Two-orbital bosons with pair exchange on the kagome lattice at filling 1/2

Each site of the infinite kagome lattice (corner-sharing triangles) holds any number of bosons a and b, with n = n_a + n_b. A site has 4 neighbours.
H = −Σ_⟨ij⟩ K_ij + Σ u_i, with K_ij = a_i†a_j + b_i†b_j + h.c. and u = (5/2)n(n − 1) − ½(a†² + b†²)(a² + b²).
Bound e, the lowest energy per site at mean density ⟨n⟩ = 1/2.

Bounds and percentage ranges are rounded outwards (lower ends down, upper ends up). Gaps and other percentages come from the printed numbers.

Anderson's bound writes H as a sum of overlapping cluster Hamiltonians h, each at least its lowest level. A chemical potential handles the density: replacing u by v = u + 3n shifts e by 1.5. Each h conserves N = Σ n, so small N can be diagonalized (levels at or near the minimum are rounded down, to certified floors). For the tail of large N, h is bounded by a sum of one-site floors, since ±K_ij ≤ n_i + n_j, and (a†² + b†²)(a² + b²) ≤ n² gives u ≥ −(5/2)n + 2n².
A bond has h = −K₁₂ + ¼(v₁ + v₂). On |b, b⟩, |a, b⟩, |a, a⟩, |b², 0⟩, |ab, 0⟩, |a², 0⟩ (symmetrized) it is [3/2, 0, 0, −2, 0, 0; 0, 3/2, 0, 0, −2, 0; 0, 0, 3/2, 0, 0, −2; −2, 0, 0, 5/2, 0, −1/4; 0, −2, 0, 0, 11/4, 0; 0, 0, −2, −1/4, 0, 5/2]. For N = 0…2 the lowest levels are 0, −0.2501, −0.16. For whole n the floor is 0.5n² − 0.875n ≥ 0.6n − 0.975 on each end, so h ≥ 0.6N − 1.95, which is at least −0.15 from N = 3 on. So e ≥ −1.5 + 2 × (−0.2501) ≥ −2.001.

For the star of bonds around a site, let h be 0.55u + 1.44n at the centre, plus the mean of 0.45u + 1.35n − 2K over its 4 neighbours. For N = 0…6 the lowest levels are 0, −0.253, −0.3915, −0.3922, −0.309, −0.104, 0.186, and none is below 0.601 from there to N = 9. For whole n the floor is 1.1n² − 1.935n ≥ 0.7n − 1.535 on the centre and 0.225n² − 0.44375n ≥ 0.7n − 1.40625 on each of 4 tips, so h ≥ 0.7N − 7.16, which is at least −0.16 from N = 10 on. The stars add up to H with u replaced by u + 2.79n, so e ≥ −1.395 − 0.3922 ≥ −1.788.

Trial states bound e from above. The best Gutzwiller product of one-site states that was found has probabilities P(0), P(1), … ≈ 0.562, 0.379, 0.056, 0.003, <0.001, … with a condensate amplitude of 0.69. From its unrounded amplitudes, on-site energy 0.2478 and hopping −1.9007 give e ≤ −1.652. Products of clusters of 2 sites, holding 1/4 of the bonds, give −1.657. Those of 3 sites, holding 1/2 of the bonds, give −1.665.

In the table, a cluster's bonds first have equal weights within a class, each with its share of its ends. Then each u, n and bond gets its own weight. The chemical potential is optimized for every entry. Sectors up to the listed N are certified one by one, on symmetric states, which hold the lowest level by Perron–Frobenius. A double star is a bond and every bond that touches it. A star's rim is the bonds among its tips. 'With all neighbours' adds every adjacent site, and all bonds among them. An asterisk means that the tail's floor is reached, so a higher N could do better. Gaps from the reweighted bounds to −1.665 are relative to T = 1.90, the size of the hopping energy in the cluster product.
clusters | sites | N ≤ | states in the largest sector | e ≥ (equal) | e ≥ (reweighted) | gap | seconds
bonds | 2 | 18 | 670 | −2.001 | −2.001 | 18% | 0.2
pairs of adjacent bonds | 3 | 5 | 136 | −1.863 | −1.862 | 10% | 0.09
triangles | 3 | 5 | 52 | −1.859 | −1.859 | 10% | 0.03
stars | 5 | 9 | 3364 | −1.789 | −1.787 | 6.4% | 0.6
stars with their rims | 5 | 9 | 7328 | −1.793 | −1.787 | 6.4% | 2
double stars | 7 | 10 | 185129 | −1.858* | −1.772* | 5.6% | 62
bonds with all neighbours | 7 | 10 | 185129 | −1.785* | −1.769* | 5.5% | 58

For the bonds with all neighbours, leaving the weights of n, of u or of the bonds unoptimized gives −1.772, −1.777 or −1.772. With all weights free, also making equivalent sites agree on every P(n) up to n = 4 gives −1.767. Thus −1.767 ≤ e ≤ −1.665, and the Gutzwiller bound is too high by 0.68% to 6.1% of T.

With the hopping scaled by s, using reweighted stars with their rims:
s | e ≥ | Gutzwiller e ≤
1/4 | −0.378 | −0.317
1/2 | −0.829 | −0.730
3/4 | −1.303 | −1.183
5/4 | −2.276 | −2.131
3/2 | −2.769 | −2.616
2 | −3.758 | −3.594
As e is concave in s, the true hopping energy at s = 1 is at least (−3.758 + 1.665)/1 = −2.093 and at most (−1.665 + 0.378)/0.75 = −1.716.